A ladder of bounds on the lowest ¹Σ⁺, ³Σ⁺ and ³Π levels of BeH₂⁴⁺ (line with spacings R and 3R/2, R = 1.25 bohr)

Two electrons move in the continuum around fixed nuclei: H(1), Be and H(2) lie on a line in that order, with spacings R and 3R/2, where R = 1.25. In atomic units Ĥ = h₁ + h₂ + 1/r₁₂, with h = −∇²/2 − 1/r_H(1) − 4/r_Be − 1/r_H(2). Energies omit the nuclear repulsion, 4/1.25 + 4/1.875 + 1/3.125 ≈ 5.653. The point group is C∞v, of whose rotations about the z axis only multiples of 45° are used to sort the states. In each of the sectors ¹Σ⁺ (totally symmetric), ³Σ⁺ and ³Π (transforming like x), the levels are E₀ ≤ E₁ ≤ …, with each multiplet counted once. Enclose E₀.

Bounds are rounded outwards (lower ones and ρ down, upper ones up). Percentage gaps come from the printed numbers.

The simplest bound unites the centres. With the hydrogen-like g_A = −∇²/2 − 6/r_A, h = (1/6)g_H(1) + (2/3)g_Be + (1/6)g_H(2), so dropping the repulsion and filling each g's shells gives at least −36 for singlets (1s²) and −22.5 for triplets (1s 2s). The states of h below −0.9 are counted by the eigenvalues above 1 of its Birman–Schwinger kernel. Expanding that in 1950 Sturmians, with a bound on the rest, shows that eigenvalue number 31 is at most 0.94, so there are only 30: 10×σ + 6×π + 3×δ + φ. Gaussian orbitals |i⟩ approximate those, and 7×σ + 3×π + δ more allow for correlation. Bounds on their residuals prove h ≥ Σ eᵢ|i⟩⟨i| − 0.9(1 − P), where P projects on all 45. These are the main ones used below, with their radius about the centre of charge, their mean inverse distance from each kind of centre (which shows where they sit) and their e:

orbital | √⟨r²⟩ | ⟨1/r_H(1)⟩ | ⟨1/r_Be⟩ | ⟨1/r_H(2)⟩ | e
1σ | 0.447 | 0.81 | 4.00 | 0.53 | −9.338
2σ | 1.34 | 1.39 | 1.05 | 0.45 | −3.654
3σ | 1.49 | 0.53 | 1.00 | 0.87 | −3.258
1π | 1.26 | 0.67 | 1.07 | 0.48 | −3.136
4σ | 2.0 | 0.56 | 0.67 | 0.94 | −2.196
2π | 2.1 | 0.54 | 0.57 | 0.51 | −1.851
5σ | 2.4 | 0.67 | 0.66 | 0.48 | −1.827
3π | 2.7 | 0.43 | 0.55 | 0.35 | −1.613
4π | 3.1 | 0.39 | 0.38 | 0.41 | −1.167

¹Σ⁺ has 17·18/2 (σ⊗σ) + 9·10/2 (π⊗π) + 4·5/2 (δ⊗δ) + 1·2/2 (φ⊗φ) = 209 configurations. ³Σ⁺ has 17·16/2 (σ⊗σ) + 9·8/2 (π⊗π) + 4·3/2 (δ⊗δ) = 178 configurations. ³Π has 17·9 (σ⊗π) + 9·4 (π⊗δ) + 4·1 (δ⊗φ) = 193 configurations. Without repulsion a configuration has its bare energy, the sum of its e. A state with an electron outside P is only known to lie above −9.338 − 0.9 = −10.238, a ceiling on every bound from these orbitals. Bazley's projection restores part of the repulsion: by Cauchy–Schwarz, 1/r₁₂ is at least the operator that is (Q r₁₂ Q)⁻¹ on a set Q of configurations and 0 elsewhere, so that replacement lowers every level.

Alone in Q, a configuration is lifted by 1/⟨r₁₂⟩, which is less than its true ⟨1/r₁₂⟩, while the others stay at their bare energies. The lowest few are:

sector | configuration | bare | ⟨r₁₂⟩ | bare + 1/⟨r₁₂⟩ | ⟨1/r₁₂⟩
¹Σ⁺ | (1σ)² | −9.338 − 9.338 = −18.676 | 0.5471 | −16.85 | 2.50
¹Σ⁺ | 1σ 2σ | −9.338 − 3.654 = −12.992 | 1.215 | −12.17 | 1.08
¹Σ⁺ | 1σ 3σ | −9.338 − 3.258 = −12.596 | 1.476 | −11.92 | 0.946
¹Σ⁺ | 1σ 4σ | −9.338 − 2.196 = −11.534 | 1.912 | −11.01 | 0.654
³Σ⁺ | 1σ 2σ | −9.338 − 3.654 = −12.992 | 1.284 | −12.21 | 0.918
³Σ⁺ | 1σ 3σ | −9.338 − 3.258 = −12.596 | 1.503 | −11.93 | 0.779
³Σ⁺ | 1σ 4σ | −9.338 − 2.196 = −11.534 | 1.920 | −11.01 | 0.614
³Σ⁺ | 1σ 5σ | −9.338 − 1.827 = −11.165 | 2.208 | −10.71 | 0.605
³Π | 1σ 1π | −9.338 − 3.136 = −12.474 | 1.252 | −11.68 | 0.959
³Π | 1σ 2π | −9.338 − 1.851 = −11.189 | 2.051 | −10.70 | 0.565
³Π | 1σ 3π | −9.338 − 1.613 = −10.951 | 2.577 | −10.56 | 0.509
³Π | 1σ 4π | −9.338 − 1.167 = −10.505 | 3.002 | −10.17 | 0.379

With Q made of all configurations of the lowest orbitals (40 s in all), each sector's first two levels are bounded as follows:

orbitals | size of Q in ¹Σ⁺ | E₀ ≥ | E₁ ≥ | size of Q in ³Σ⁺ | E₀ ≥ | E₁ ≥ | size of Q in ³Π | E₀ ≥ | E₁ ≥
1 | 1 | −16.849 | −12.992 | 0 | −12.992 | −12.596 | 0 | −12.474 | −11.189
2 | 3 | −16.835 | −12.596 | 1 | −12.596 | −12.214 | 0 | −12.474 | −11.189
3 | 6 | −16.793 | −12.158 | 3 | −12.208 | −11.930 | 0 | −12.474 | −11.189
5 | 7 | −16.789 | −12.158 | 3 | −12.208 | −11.930 | 3 | −11.671 | −11.189
8 | 13 | −16.780 | −12.152 | 7 | −12.206 | −11.925 | 8 | −11.669 | −10.951
12 | 25 | −16.764 | −12.118 | 16 | −12.179 | −11.904 | 14 | −11.667 | −10.951
18 | 47 | −16.759 | −12.117 | 34 | −12.178 | −11.903 | 36 | −11.641 | −10.699
30 | 83 | −16.751 | −12.108 | 63 | −12.171 | −11.898 | 81 | −11.633 | −10.687
36 | 140 | −16.699 | −12.076 | 115 | −12.151 | −11.881 | 122 | −11.614 | −10.685
45 | 209 | −16.484 | −12.036 | 178 | −12.127 | −11.865 | 193 | −11.586 | −10.670

For a normalized ψ of K symmetrized correlated Gaussians, λ = ⟨Ĥ⟩ is an upper bound and r = (Ĥ − λ)ψ is the residual. If λ < ρ ≤ E₁, then (Ĥ − E₀)(Ĥ − ρ) ≥ 0, which gives Temple's E₀ ≥ λ − ‖r‖²/(ρ − λ). Even with half its kinetic energy, h is certified to stay above −18.5. So with T the electrons' kinetic energy and any s > 0, Ĥ + c ≥ (T + s)/2 for c = 37 + s/2. Dividing the product by Ĥ + c discounts the residual's short wavelengths, and gives the weighted bound E₀ ≥ λ − μ(ρ + c)/(ρ − λ) for a certified μ ≥ 2⟨r|(T + s)⁻¹|r⟩. Both norms are rounded up far enough to cover the rounding of λ.

¹Σ⁺ has ρ = −12.036, s = 10 and c = 42:

K | λ | ‖r‖² | μ | Temple's bound | weighted bound | seconds
2 | −15.987 | 119 | 0.711 | −46.2 | −21.380 | 0.1
4 | −16.235 | 83.1 | 0.201 | −36.1 | −17.670 | 0.2
8 | −16.315 | 39.4 | 0.0275 | −25.53 | −16.508 | 0.4
16 | −16.3260 | 18.7 | 0.00442 | −20.69 | −16.3569 | 0.8
32 | −16.32778 | 8.66 | 0.000506 | −18.35 | −16.33132 | 1.8
64 | −16.327974 | 2.35 | 3.37×10⁻⁵ | −16.876 | −16.328210 | 5.0
128 | −16.3279863 | 1.41 | 2.92×10⁻⁶ | −16.657 | −16.3280067 | 15

In the last row ρ − λ = 4.2919863, so the weighted bound subtracts 2.92×10⁻⁶·29.964/4.2919863 ≤ 0.0000204.

³Σ⁺ has ρ = −11.865, s = 10 and c = 42:

K | λ | ‖r‖² | μ | Temple's bound | weighted bound | seconds
4 | −11.925 | 54.8 | 0.196 | −925.3 | −110.366 | 0.2
8 | −12.048 | 42.0 | 0.0964 | −241.6 | −27.923 | 0.5
16 | −12.101 | 22.7 | 0.0294 | −108.3 | −15.856 | 1.0
32 | −12.115 | 12.9 | 0.00502 | −63.8 | −12.721 | 1.9
64 | −12.1174 | 5.06 | 0.000539 | −32.2 | −12.1818 | 5.0
128 | −12.11765 | 2.08 | 5.41×10⁻⁵ | −20.36 | −12.12411 | 15
256 | −12.117677 | 0.959 | 7.89×10⁻⁶ | −15.92 | −12.118618 | 50

In the last row ρ − λ = 0.252677, so the weighted bound subtracts 7.89×10⁻⁶·30.135/0.252677 ≤ 0.000941.

³Π has ρ = −10.67, s = 10 and c = 42 (its Gaussians also reach ³Φ, which Bazley's bound puts above −10.238):

K | λ | ‖r‖² | μ | Temple's bound | weighted bound | seconds
4 | −11.486 | 51.7 | 0.151 | −74.9 | −17.284 | 0.3
8 | −11.555 | 27.9 | 0.0272 | −43.1 | −12.518 | 0.7
16 | −11.570 | 12.3 | 0.00648 | −25.3 | −11.796 | 1.5
32 | −11.5736 | 6.53 | 0.00112 | −18.81 | −11.6125 | 3.3
64 | −11.57407 | 2.64 | 0.000179 | −14.50 | −11.58028 | 8.3
128 | −11.57414 | 1.36 | 3.87×10⁻⁵ | −13.08 | −11.57549 | 25
256 | −11.574153 | 1.17 | 1.19×10⁻⁵ | −12.87 | −11.574566 | 85

In the last row ρ − λ = 0.904153, so the weighted bound subtracts 1.19×10⁻⁵·31.33/0.904153 ≤ 0.000413.

Here are the lower bounds together. In brackets is each one's gap to the best upper bound, relative to the ionization energy (the ion's ground energy, from a separate trial function, less this level's upper bound: −9.335 + 16.327 = 6.992 for ¹Σ⁺, −9.335 + 12.117 = 2.782 for ³Σ⁺, −9.335 + 11.574 = 2.239 for ³Π).

method | ¹Σ⁺ | ³Σ⁺ | ³Π
united centres | −36 (281%) | −22.5 (373%) | −22.5 (488%)
bare | −18.676 (34%) | −12.992 (31%) | −12.474 (40%)
Bazley, one configuration | −16.849 (7.5%) | −12.596 (17%) | −11.676 (4.5%)
Bazley, 45 orbitals | −16.484 (2.2%) | −12.127 (0.34%) | −11.586 (0.53%)
Temple | −16.657 (4.7%) | −15.92 (137%) | −12.87 (58%)
weighted | −16.3280067 (0.00029%) | −12.118618 (0.034%) | −11.574566 (0.018%)
E₀ ∈ | [−16.3280067, −16.3279863] | [−12.118618, −12.117677] | [−11.574566, −11.574153]

³Σ⁺ − ¹Σ⁺ is in [4.2093683, 4.2103297], and the first row whose bound on ³Σ⁺ proves that order is "bare". ³Π − ¹Σ⁺ is in [4.7534203, 4.7538537], and the first row whose bound on ³Π proves that order is "bare". Adding at least 5.653 for the centres puts ¹Σ⁺ above −10.676, at least 2.921 above separated ground-state Be²⁺ + H⁺ + H⁺ (at most −(4 − 5/16)² ≤ −13.597, by a screened 1s² trial function). Adding at least 5.653 for the centres puts ³Σ⁺ above −6.466, at least 2.034 above separated ground-state Be³⁺ + H + H⁺ (−8 − 1/2 = −8.5). The lowest triplet is ³Σ⁺, as the same methods give ³Π ≥ −11.574566, ³Δ ≥ −10.527 and at least −10.238 in every other sector. The last trial functions have these means, which are not bounds (Σ runs over the electrons, and equivalent centres are averaged):

state | kinetic energy | r₁₂ | 1/r₁₂ | Σ1/r_H(1) | Σ1/r_Be | Σ1/r_H(2)
¹Σ⁺ | 13.642 | 0.620 | 2.188 | 1.618 | 7.369 | 1.062
³Σ⁺ | 9.843 | 1.42 | 0.826 | 2.191 | 4.907 | 0.966
³Π | 9.537 | 1.44 | 0.833 | 1.439 | 4.876 | 1.001